Free energy of a mixed-spin Heisenberg cluster of five sites

Quantum spins a, b, c, e of size 5/2 and d of size 1 have H = ΣJ S·S′ = a·c + a·d + a·e + b·c + b·d + b·e + c·e. With ħ and Boltzmann's constant 1, bound F = −T ln Z at T = 8.

Bounds are rounded outwards (lower ones down, upper ones up), and the gaps between them come from the printed numbers.

There are 6⁴ × 3 = 3888 states. With X = S(S + 1) = 35/4 and 2, the means mₙ of Hⁿ over them are m₁ = 0, m₂ = ΣJ²XX′/3 = (5×(35/4)² + 2×2×(35/4))/3 = 6685/48 and, with two triangles, ace and bce, m₃ = (2/3)ΣΠ(JX) − ΣJ³XX′/6 = (2/3)(2×42875/64) − (6685/16)/6 = 26355/32. Exact integer traces give the next ones as 136216325/2304, 5926640545/6912.

Adding angular momenta, (a·c + a·e + c·e) ≥ −51/4, d·(a + b) ≥ −6 and b·(c + e) ≥ −15, so H ≥ −135/4. Parallel spins give the ceiling 145/4.

Z/3888 is the mean over the spectrum of φ(x) = exp(−(1/8)x), whose derivatives alternate in sign. A Gauss, Radau or Lobatto rule replaces the spectrum by a few weighted nodes with the same first K moments. It fixes none, one or both of those two ends as nodes, and the others are the roots of an orthogonal polynomial. By Hermite's remainder it overestimates Z if it has a node at −135/4, and otherwise underestimates it.
K = 2: Radau gives 0.10895 φ(−135/4) + 0.89105 φ(1337/324) ≈ 7.403 + 0.532, so F ≥ −82.696.
   Radau gives 0.90417 φ(−3.8420) + 0.095829 φ(145/4) ≈ 1.4616 + 0.0010, so F ≤ −69.166.
K = 3: Lobatto gives 0.05291 φ(−135/4) + 0.8871 φ(−0.4385) + 0.05999 φ(145/4) ≈ 3.595 + 0.937 + 0.001, so F ≥ −78.217.
   Gauss, from the roots of 9168x² − 54216x − 1276835, gives 0.62152 φ(−9.2093) + 0.3785 φ(15.12) ≈ 1.9652 + 0.0572, so F ≤ −71.759.
K = 4: Radau, from the roots of x² − 12.956x − 110.21, gives 0.0198216 φ(−135/4) + 0.72034 φ(−5.8579) + 0.2598 φ(18.81) ≈ 1.3468 + 1.4981 + 0.0247, so F ≥ −74.559.
   Radau, from the roots of 257712x² + 910344x − 26539093, gives 0.450726 φ(−12.0666) + 0.5222 φ(8.534) + 0.02710 φ(145/4) ≈ 2.0369 + 0.1797 + 0.0003, so F ≤ −72.494.
K = 5: Lobatto, from the roots of x² − 3.07353x − 105.876, gives 0.01024 φ(−135/4) + 0.57454 φ(−8.8670) + 0.3954 φ(11.94) + 0.01983 φ(145/4) ≈ 0.6958 + 1.7405 + 0.0889 + 0.0002, so F ≥ −73.537.
   Gauss, from the roots of x³ − 11.27868x² − 357.8109x + 747.1967, gives 0.2727897 φ(−15.29986) + 0.60647 φ(1.9858) + 0.1207 φ(24.59) ≈ 1.84675 + 0.47316 + 0.00558, so F ≤ −72.876.
K = 6: Radau, from the roots of x³ − 20.6545x² − 236.337x + 1780.51, gives 0.005218 φ(−135/4) + 0.408659 φ(−11.8748) + 0.50344 φ(5.5596) + 0.08268 φ(26.97) ≈ 0.3546 + 1.8030 + 0.2513 + 0.0028, so F ≥ −73.168.
   Radau, from the roots of x³ + 2.7476x² − 308.26x − 697.22, gives 0.16556 φ(−17.838) + 0.60026 φ(−2.254) + 0.22125 φ(17.34) + 0.012928 φ(145/4) ≈ 1.5393 + 0.7956 + 0.0253 + 0.0001, so F ≤ −72.995.

Twenty traces took 9 s. Gaps are relative to −T ln 3888 − F, which is 6.92 at the last row's midpoint, and K = 11 is skipped.
K | F ≥ | F ≤ | gap
6 | −73.168 | −72.995 | 2.5%
7 | −73.074 | −73.032 | 0.61%
8 | −73.0521 | −73.0427 | 0.14%
9 | −73.0466 | −73.0447 | 0.027%
10 | −73.04568 | −73.04533 | 0.0051%
12 | −73.0454421 | −73.0454335 | 0.00012%
13 | −73.0454365 | −73.0454354 | 1.6×10⁻⁵%
For the lower bound at K = 6, the bond-by-bond floor −203/4 gives −73.420, and the floor −28.76 from a certified diagonalization gives −73.120.

The susceptibility has χT = tr M²e^(−H/T)/Z, with M = ΣSᶻ. The same rules bound that trace, on the spectrum weighted by M², and it is divided by the opposite bound on Z. The mean of M² over all states is ΣX/3 = 37/3, that of M²H is (2/9)ΣJXX′ = 6685/72, and higher powers of H give 278495/108, 59842895/1152. With K = 12:
T | F ≥ | F ≤ | χT ≥ | χT ≤
32 | −266.546 | −266.545 | 9.829 | 9.830
16 | −136.102 | −136.101 | 8.001 | 8.002
8 | −73.046 | −73.045 | 5.635 | 5.636
4 | −44.744 | −44.736 | 3.24 | 3.26
2 | −34.64 | −33.97 | 1.08 | 2.78